Density-matrix bounds for NaS as its bond stretches, (5e, 7o)

The bond length is set to r = 2.1, 2.48, 3, 3.6, 4.2, 5 and 6.2 Å. At each point H is the Coulomb Hamiltonian of 5 electrons in the 7 natural orbitals of a ²B₁ CASSCF/def2-TZVP solution, with 11 inner orbitals (7 a₁, 2 b₁, 2 b₂) kept full. This finite model is defined by its integrals in double precision, and its lower bounds say nothing about the continuum.

Orbitals at 2.48 Å (C2v labels; main atomic weights; outer means beyond the valence shells):
1 (b₂): S 3pπ
2 (a₁): σ on S; S 3p 73%, S 3s 24%
3 (b₁): S 3pπ
4 (b₂): outer S dπ
5 (a₁): outer S d
6 (b₁): outer S dπ
7 (a₁): outer S d

E(r) is H's lowest doublet eigenvalue, in millihartree (mEh) from −559.403 hartree. The correlation energy will mean its depth below Φ, the high-spin determinant of these orbitals with most weight in that state. How do the lower bounds hold up along this path, and what do they prove about its shape?

Energy bounds are rounded outwards (lower ones down, upper ones up). The gaps and percentages that follow come from the printed numbers.

⟨H⟩ is linear in the one- and two-electron density matrices (the moments), so its minimum under conditions that every state obeys is a lower bound, here certified in interval arithmetic. The minimizing moments are called the optimum. With annihilators a, occupations n = a†a and their total N, ⟨B†B⟩ ≥ 0 for any linear combination B of monomials aa (D), a†a† (Q) or a†a (G). For aaa (T1) or a†aa (T2), the three-electron terms cancel in ⟨B†B + BB†⟩ ≥ 0. With S_z = S = 1/2, the sum rules are ⟨X(N↑ − 3)⟩ = ⟨X(N↓ − 2)⟩ = ⟨XS₊⟩ = 0 for X = 1 or a†a.

Full CI gives the trial state Ψ (²B₁), which is numerically exact, so the gaps below are the lower bounds' own slack.
r | natural occupations | weight of Φ | correlation energy | E ≤
2.1 Å | 1.98 1.96 1.00 0.02 0.02 0.02 0.01 | 0.96 | 54.7 | −25.688
2.48 Å | 1.97 1.96 1.00 0.02 0.02 0.01 0.01 | 0.96 | 54.9 | −54.438
3 Å | 1.97 1.96 1.00 0.02 0.02 0.01 0.01 | 0.96 | 54.8 | −40.126
3.6 Å | 1.98 1.96 1.00 0.02 0.02 0.01 0.01 | 0.96 | 54.4 | −11.133
4.2 Å | 1.98 1.96 1.00 0.02 0.02 0.01 0.01 | 0.96 | 53.9 | 14.786
5 Å | 1.98 1.96 1.00 0.02 0.02 0.01 0.01 | 0.96 | 53.2 | 41.246
6.2 Å | 1.98 1.96 1.00 0.02 0.02 0.01 0.01 | 0.96 | 52.9 | 67.407

Lower bounds, with each gap as a share of the correlation energy:
r | DQ | DQG | DQG+T1 | DQG+T1+T2
2.1 Å | −193.2 (306%) | −33.70 (15%) | −29.75 (7.4%) | −25.808 (0.22%)
2.48 Å | −223.2 (307%) | −62.73 (15%) | −58.64 (7.7%) | −54.559 (0.22%)
3 Å | −208.8 (308%) | −48.56 (15%) | −44.41 (7.8%) | −40.244 (0.22%)
3.6 Å | −177.4 (306%) | −19.59 (16%) | −15.44 (7.9%) | −11.248 (0.21%)
4.2 Å | −148.6 (303%) | 6.36 (16%) | 10.49 (8.0%) | 14.673 (0.21%)
5 Å | −118.8 (301%) | 32.86 (16%) | 36.97 (8.0%) | 41.137 (0.20%)
6.2 Å | −89.0 (296%) | 58.99 (16%) | 63.10 (8.1%) | 67.297 (0.21%)
mean seconds | 0.1 | 0.2 | 0.4 | 3.3

Next is the DQG optimum, uncertified. An eigenvalue is the least value of a condition's mean square over B with coefficients of norm 1 (– if above −10⁻⁵). At every point another doublet is so close that the optimum may resemble a mixture of states.
r | DQG gap | largest difference from Ψ's occupations | T1 eigenvalue | T2 eigenvalue | gap closed by T1
2.1 Å | 8.012 | 0.17 | −0.0062 | −0.0093 | 49%
2.48 Å | 8.292 | 0.18 | −0.0062 | −0.0097 | 49%
3 Å | 8.434 | 0.18 | −0.0060 | −0.0096 | 49%
3.6 Å | 8.457 | 0.18 | −0.0057 | −0.0094 | 49%
4.2 Å | 8.426 | 0.18 | −0.0056 | −0.0092 | 49%
5 Å | 8.386 | 0.17 | −0.0057 | −0.0092 | 49%
6.2 Å | 8.417 | 0.17 | −0.0059 | −0.0093 | 49%

At 2.48 Å, Ψ has the leading weights |2210000⟩ 0.963, |1111100⟩ 0.0055, |1111001⟩ 0.0031 (digits are occupations of that point's natural orbitals, in order). The DQG optimum violates T1, for example on orbitals 3 [S 3pπ], 6 [outer S dπ] and 7 [outer S d]. For B = a₇↑a₆↑a₃↑ (braces are anticommutators), {B†, B} = n₃↑n₆↑n₇↑ + (1−n₃↑)(1−n₆↑)(1−n₇↑) = 1 − n₃↑ − n₆↑ − n₇↑ + n₃↑n₆↑ + n₃↑n₇↑ + n₆↑n₇↑ has the rounded mean 0.000 in Ψ, but −0.002 in that optimum. Alone, this inequality gives E ≥ −62.61, closing 1.4% of the gap.

That optimum also violates T2, for example on orbitals 1, 3 [S 3pπ], 4, 6 [outer S dπ] and 7 [outer S d]. Take B₁ = a†₁↓a₇↑a₆↑ and B₂ = a†₄↓a₇↑a₃↑.
rounded mean of | Ψ | DQG
{B₁†, B₁} = (1−n₁↓)n₆↑n₇↑ + n₁↓(1−n₆↑)(1−n₇↑) = n₁↓ − n₁↓n₆↑ − n₁↓n₇↑ + n₆↑n₇↑ | 0.9722 | 0.8087
{B₂†, B₂} = n₃↑(1−n₄↓)n₇↑ + (1−n₃↑)n₄↓(1−n₇↑) | 0.0046 | 0.0015
{B₁†, B₂} = −[n₇↑ + (1−n₇↑)]a†₄↓a†₆↑a₃↑a₁↓ = −a†₄↓a†₆↑a₃↑a₁↓ | 0.0335 | 0.0514
In the last column the cross term's size exceeds the Cauchy–Schwarz limit √(0.8087×0.0015) = 0.0348. For B = B₁ − 11B₂, ⟨B†B + BB†⟩ = 0.8087 + 121×0.0015 − 22×0.0514 = −0.1406, against 0.7918 in Ψ. Alone, this 2×2 block gives E ≥ −62.69, closing 0.5% of the gap.

At 3.6 Å, where the DQG gap is largest in mEh, Ψ has the leading weights |2210000⟩ 0.962, |1111100⟩ 0.0057, |2012000⟩ 0.0051. The DQG optimum violates T1, for example on orbitals 1, 3 [S 3pπ] and 6 [outer S dδ]. For B = a₆↑a₃↑a₁↑, {B†, B} = n₁↑n₃↑n₆↑ + (1−n₁↑)(1−n₃↑)(1−n₆↑) = 1 − n₁↑ − n₃↑ − n₆↑ + n₁↑n₃↑ + n₁↑n₆↑ + n₃↑n₆↑ has the mean 0.002 in Ψ, but −0.002 in that optimum. Alone, this inequality gives E ≥ −19.45, closing 1.7% of the gap.

That optimum also violates T2, for example on orbitals 2 [σ on S], 4 [outer S dσ] and 6 [outer S dδ]. Take B₁ = a†₆↓a₆↑a₄↑ and B₂ = a†₂↓a₄↑a₂↑.
rounded mean of | Ψ | DQG
{B₁†, B₁} = n₄↑n₆↑(1−n₆↓) + (1−n₄↑)(1−n₆↑)n₆↓ = n₆↓ + n₄↑n₆↑ − n₄↑n₆↓ − n₆↑n₆↓ | 0.0020 | 0.0011
{B₂†, B₂} = n₂↑(1−n₂↓)n₄↑ + (1−n₂↑)n₂↓(1−n₄↑) | 0.0029 | 0.0007
{B₁†, B₂} = −[n₄↑ + (1−n₄↑)]a†₂↓a†₆↑a₆↓a₂↑ = −a†₂↓a†₆↑a₆↓a₂↑ | −0.0010 | −0.0023
In the last column the cross term's size exceeds the Cauchy–Schwarz limit √(0.0011×0.0007) = 0.0009. For B = B₁ + B₂, ⟨B†B + BB†⟩ = 0.0011 + 0.0007 − 2×0.0023 = −0.0028, against 0.0029 in Ψ. Alone, this 2×2 block gives E ≥ −19.54, closing 0.6% of the gap.

At 6.2 Å, Ψ has the leading weights |2210000⟩ 0.963, |2012000⟩ 0.0070, |1111100⟩ 0.0054. The DQG optimum violates T1, for example on orbitals 1, 3 [S 3pπ] and 6 [outer S dδ]. For B = a₆↑a₃↑a₁↑, {B†, B} = n₁↑n₃↑n₆↑ + (1−n₁↑)(1−n₃↑)(1−n₆↑) = 1 − n₁↑ − n₃↑ − n₆↑ + n₁↑n₃↑ + n₁↑n₆↑ + n₃↑n₆↑ has the mean 0.002 in Ψ, but −0.002 in that optimum. Alone, this inequality, the better of two tried, gives E ≥ 59.17, closing 2.1% of the gap.

One point's lower bound and another's upper bound enclose E(6.2 Å) − E(2.48 Å), which the trial energies put at 121.845.
conditions | at least | at most | width over that
DQG | 58.99 − (−54.438) = 113.428 | 67.407 − (−62.73) = 130.137 | 14%
DQG+T1 | 63.10 − (−54.438) = 117.538 | 67.407 − (−58.64) = 126.047 | 7.0%
DQG+T1+T2 | 67.297 − (−54.438) = 121.735 | 67.407 − (−54.559) = 121.966 | 0.19%
DQG proves that 2.48 Å is the lowest of these points in this orbital space, whereas DQ cannot rule out 2.1 Å, 3 Å, 3.6 Å, 4.2 Å, 5 Å or 6.2 Å.